A moment bootstrap for the Hubbard model on the square tube at n = 1

Spin-½ electrons move on an infinite one-dimensional lattice with sites A, B, C and D in each cell. Each cell's bonds, with the far end's cell offset in brackets, are of two types:
  α (legs): A–A(1), B–B(1), C–C(1), D–D(1), with t = 1
  β (rungs): A–B, A–D, B–C, C–D, with t = 2
Each site has four bonds.

  H = −Σ_bonds t T_ij + Σ_sites (U/2) q_i²,

with T_ij = Σ_σ (c†_iσ c_jσ + h.c.) and q_i = n_i − 1. Here U = 1. There is n = 1 electron per site, and e is the ground-state energy per site. Which families of operators raise the lower bound on e most?

Bounds on e are rounded outwards (lower ones down, upper ones up). Gaps and percentages come from the rounded bounds.

For any operators O_a, the matrix ⟨O_a† O_b⟩ is positive semidefinite. The expectation values (moments) of a ground state averaged over the symmetries of H, particle–hole included, obey this. So the least energy of all symmetric moments that do, and that have the given density, is a lower bound, which a sum of squares certifies. Sites are named by position, so B1 is site B of cell 1. The equation of motion
  [c↑(A1), H] = −[c↑(A0) + c↑(A2)] + (n↓(A1) − ½) c↑(A1) − 2 [c↑(B1) + c↑(D1)]
suggests which O to try.

Positive density matrices on single bonds, kept throughout, give e ≥ −5.75521. At that optimum the amplitudes g = ⟨c†_i↑ c_j↑⟩ around a site have Σg² = 4 × 0.4996² ≈ 0.998, above Pauli's limit ⟨n↑⟩(1 − ⟨n↑⟩) = 0.500 × 0.500 ≈ 0.250. Operators are taken from windows: those of radius 0 to 2, counted in bonds, around the sites A0 B0 C0 D0 A1 hold 5, 13 and 21 sites. Taking as O every c_i and c†_i in the largest window gives −2.63318. That optimum has Σg² = 2 × 0.167² + 2 × 0.250² ≈ 0.181. The site is empty, spin up, spin down or doubly occupied with probabilities 0.033, 0.467, 0.467 and 0.033, for which Cauchy–Schwarz allows 0.467(√0.033 + √0.033)² ≈ 0.062, so no state has these moments. Adding b_iσ = (2n_i,−σ − 1)c_iσ gives −2.43403. With windows of radius 0, 1 and 2 this bound is −3.17364, −2.47262 and −2.43403.

Upper bounds come from trial states. Uncorrelated sites, filled at random so as to minimize just the on-site terms, have energy 0. A Hartree–Fock state with no appreciable local spins and about equal densities on all sites gives e ≤ −2.38661. Matrix-product states of bond dimension 16, 40 and 100 give e ≤ −2.21496, −2.33180 and −2.37087. A gap is the distance from a lower bound to −2.38661, relative to the energy 2.38661 gained over the uncorrelated sites.

Each round now tries every remaining family and keeps the best. One-site operators fill the window of radius 2, and the others that of radius 1, which has 21 bonds. Here a pair i, j is a bond; a triple i, j, k is any three connected sites; l is two bonds from i; S is the spin. Adjoints and all spin components are included. The 4-site ρ is the density matrix of the sites A0 B0 A1 B1. A ground state also has ⟨[H, O]⟩ = 0, which is tried for number-conserving O of low degree whose equation needs no new moments. Trials above a size limit were skipped. Each entry is the rise of the rounded lower bound, in percent of the distance 0.04742 from −2.43403 to the upper bound, and 0 stands for anything under 0.05.
family | new moments at first | round 1 | round 2 | round 3 | round 4 | round 5 | round 6
{n_i, n_i², S_i, c†_i c_j} | 147 | 0 | 0 | 0 | 0 | 0.2 | kept
{c_i c_i, c_i c_j} | 59 | 0 | 0 | 0 | 0 | 0 | 0
q_i c_j | 74 | 2.5 | 0.7 | 0.7 | 0.2 | kept | kept
S_i c_j | 102 | 6.3 | kept | kept | kept | kept | kept
c†_i c_j c_j | 73 | 0.8 | 0.2 | 0.2 | 0.1 | not tried | not tried
S_i S_j | 59 | 0 | 0 | 0 | 0 | 0 | 0
{c†_i b_j, b†_i b_j} | 312 | 0 | 0 | 0 | 0 | 0 | 0.1
S_i b_j | 102 | 2.3 | 1.7 | 2.7 | kept | kept | kept
q_i q_j c_k | 669 | 0 | 0 | not tried | not tried | not tried | not tried
S_i c_l | 217 | 6.1 | 4.5 | kept | kept | kept | kept
S_i S_l | 118 | 0 | 0 | 0 | 0 | 0 | 0
4-site ρ | 160 | 0 | 0 | 0.1 | 0.1 | 0.1 | 0
⟨[H, O]⟩ = 0 | 0 | no equations | no equations | no equations | no equations | no equations | 0.1
Most of what q_i c_j offered in round 1 is also supplied by S_i c_j.

In the ladder each row adds to those above it. The last columns are some uncertified means at one optimum. Sums and limits use their unrounded values.
added | moments | largest matrix | seconds for this solve alone | lower bound | gap | q_i² | T_ij on α | T_ij on β | S_i·S_j on α | S_i·S_j on β | Σg² | its Cauchy–Schwarz limit
bonds only | 13 | 4 | <0.1 | −5.75521 | 141% | 0.479 | 1.998 | 1.998 | −0.391 | −0.391 | 0.998 | 0.250
c_i | 20 | 21 | <0.1 | −2.63318 | 10% | 0.067 | 0.667 | 1.000 | −0.550 | −0.700 | 0.181 | 0.062
b_i | 35 | 42 | <0.1 | −2.43403 | 2.0% | 0.431 | 0.656 | 0.997 | −0.204 | −0.263 | 0.178 | 0.245
S_i c_j | 137 | 84 | 0.2 | −2.43103 | 1.9% | 0.444 | 0.658 | 0.997 | −0.049 | −0.109 | 0.179 | 0.247
S_i c_l | 447 | 142 | 1 | −2.42890 | 1.8% | 0.452 | 0.662 | 0.996 | −0.050 | −0.107 | 0.179 | 0.248
S_i b_j | 754 | 184 | 4 | −2.42764 | 1.7% | 0.457 | 0.662 | 0.997 | −0.050 | −0.107 | 0.179 | 0.248
q_i c_j | 973 | 226 | 7 | −2.42753 | 1.7% | 0.457 | 0.663 | 0.997 | −0.050 | −0.107 | 0.179 | 0.248
{n_i, n_i², S_i, c†_i c_j} | 1099 | 226 | 8 | −2.42742 | 1.7% | 0.457 | 0.663 | 0.997 | −0.050 | −0.107 | 0.179 | 0.248
⟨[H, O]⟩ = 0 | 1099 | 226 | 4 | −2.42737 | 1.7% | 0.457 | 0.663 | 0.997 | −0.049 | −0.107 | 0.179 | 0.248
A spin with four neighbours has Σ_j S_i·S_j ≥ −1.5. In the row 'b_i', a site holds a spin with probability 0.568, which allows −0.852, yet the sum is −0.934. The later rows respect this to 0.01.

From the bound −2.42737 after round 6, leaving out c_i costs 0.31883; b_i costs 0.02965; S_i c_l costs 0.00252; S_i b_j costs 0.00104; S_i c_j costs 0.00058; {n_i, n_i², S_i, c†_i c_j} costs 0.00016; q_i c_j costs 0.00015; ⟨[H, O]⟩ = 0 costs 0.00005.

The gap 0.04076 of the best bound splits among the terms of H by the difference of their uncertified means:
term | coefficient per site | mean in the bound | in the best trial state | part of the gap
q_i² | 0.5 | 0.4574 | 0.5000 | 0.0213
T_ij on α bonds | −1 | 0.6627 | 0.6366 | 0.0261
T_ij on β bonds | −2 | 0.9967 | 1.0000 | −0.0066

Result: −2.42737 ≤ e ≤ −2.38661, a gap of 1.7%.